Effective mass along ∇x from the ground state's density, in a rectangular lattice with plane group p2gg

In the infinite continuum, H = −∇² + (∇²√ρ)/√ρ has ground state √ρ, where

ρ = 1 − 0.5 C₁ − 0.7 C₂
C₁ = cos x cos y
C₂ = sin x sin 2y

The coordinates are the phases of the reciprocal basis vectors, in which ∇² = ∂x² + 2∂y². For small k along ∇x the lowest band is φ|k|². Bound φ = m/m*, which is also a mean-field condensate's superfluid fraction at this density.

Bounds are rounded outwards (lower ones down, upper ones up). Percentages come from the printed numbers.

For periodic u, the state √ρ exp(iκ(x + u)) has energy κ²J, where J = ⟨ρ|∇(x + u)|²⟩ is a mean over the cell. The best u is exact to order κ², so φ = min J. Subdividing the cell proves 0.21 ≤ ρ ≤ 1.79, so φ ≥ 0.21. By Cauchy–Schwarz, any conserved current also gives a lower bound. A uniform one gives φ ≥ 1/⟨1/ρ⟩ ≥ 0.76, and straight streamlines (Leggett) the mean of each line's harmonic mean, φ ≥ 0.78. At fixed x, ρ averages to 1, so no u(x) improves on φ ≤ 1.

Any u has a residual r = ∇·ρ∇(x + u), and correcting it would lower J by exactly ⟨r (−∇·ρ∇)⁻¹ r⟩. Replacing ρ there by its extremes puts the minimum between J − R/0.21 and J − R/1.79, where R = ⟨r (−∇²)⁻¹ r⟩. These nine waves are needed, with −∇²f = tf:

wave | t | mean square
f₁ = sin x cos y | 3 | 1/4
f₂ = cos x sin 2y | 9 | 1/4
f₃ = sin y | 2 | 1/2
f₄ = sin 2x | 4 | 1/2
f₅ = cos 2x sin y | 6 | 1/4
f₆ = sin 2x cos 2y | 12 | 1/4
f₇ = sin 3y | 18 | 1/2
f₈ = cos 2x sin 3y | 22 | 1/4
f₉ = sin 2x cos 4y | 36 | 1/4

∇x·∇C₁ = −f₁ and ∇x·∇C₂ = f₂. So u = 0 has r = 0.5 f₁ − 0.7 f₂ and R = 0.5²×(1/4)/3 + 0.7²×(1/4)/9 ≈ 0.034444, giving 0.835 ≤ φ ≤ 0.981. Next vary u in f₁ and f₂.

−∇·(C₁∇f₁) = (1/2) f₄ + (3/2) f₆
−∇·(C₂∇f₁) = −(1/2) f₃ + (3/2) f₇ − 2 f₈
−∇·(C₁∇f₂) = f₃ + (3/2) f₅ + 3 f₇ + (7/2) f₈
−∇·(C₂∇f₂) = (1/2) f₄ − (9/2) f₉

With coefficients c₁ and c₂, J = 1 − 0.25 c₁ + 0.35 c₂ + 0.75 c₁² + 2.25 c₂². Near its minimum, u = 0.17 f₁ − 0.08 f₂ has J ≈ 0.9656 and
r = −0.01 f₁ + 0.02 f₂ − 0.0995 f₃ + 0.0145 f₄ − 0.06 f₅ + 0.1275 f₆ + 0.0585 f₇ − 0.378 f₈ + 0.252 f₉.
Then R ≈ 0.00517 (its largest parts being 48% from f₃, 31% from f₈ and 8.5% from f₉), so 0.940 ≤ φ ≤ 0.963. The best u has the symmetry of ∇x·∇ρ, and all such waves up to a cutoff give:

symmetrized waves in u | J ≤ | φ ≥ | φ ≤ | width/(1 − φ) | time
5 with t ≤ 9 | 0.963 | 0.948 | 0.962 | 34% | 0.9 ms
11 with t ≤ 18 | 0.963 | 0.950 | 0.961 | 27% | 0.8 ms
25 with t ≤ 44 | 0.9593 | 0.9578 | 0.9592 | 3.4% | 0.9 ms
56 with t ≤ 99 | 0.95890 | 0.95871 | 0.95888 | 0.41% | 1 ms
124 with t ≤ 225 | 0.9588387 | 0.9588319 | 0.9588379 | 0.015% | 2 ms
273 with t ≤ 489 | 0.95883653 | 0.95883642 | 0.95883652 | 0.00024% | 11 ms

So 1.04293065 ≤ m*/m ≤ 1.04293077. Second order in ρ − 1 gives 1 − 0.034444, which is provably too high, by about 16% of 1 − φ. Along ∇y, φ lies in [0.8247, 0.8248], so that direction is heavier.

Changing the modulation gives:

ρ | second order | certified φ
1 − 0.25 C₁ − 0.35 C₂ | 0.9914 | [0.9910, 0.9911]
1 − 0.7 C₂ | 0.9864 | [0.9857, 0.9858]
1 − 0.5 C₁ | 0.9792 | [0.9785, 0.9786]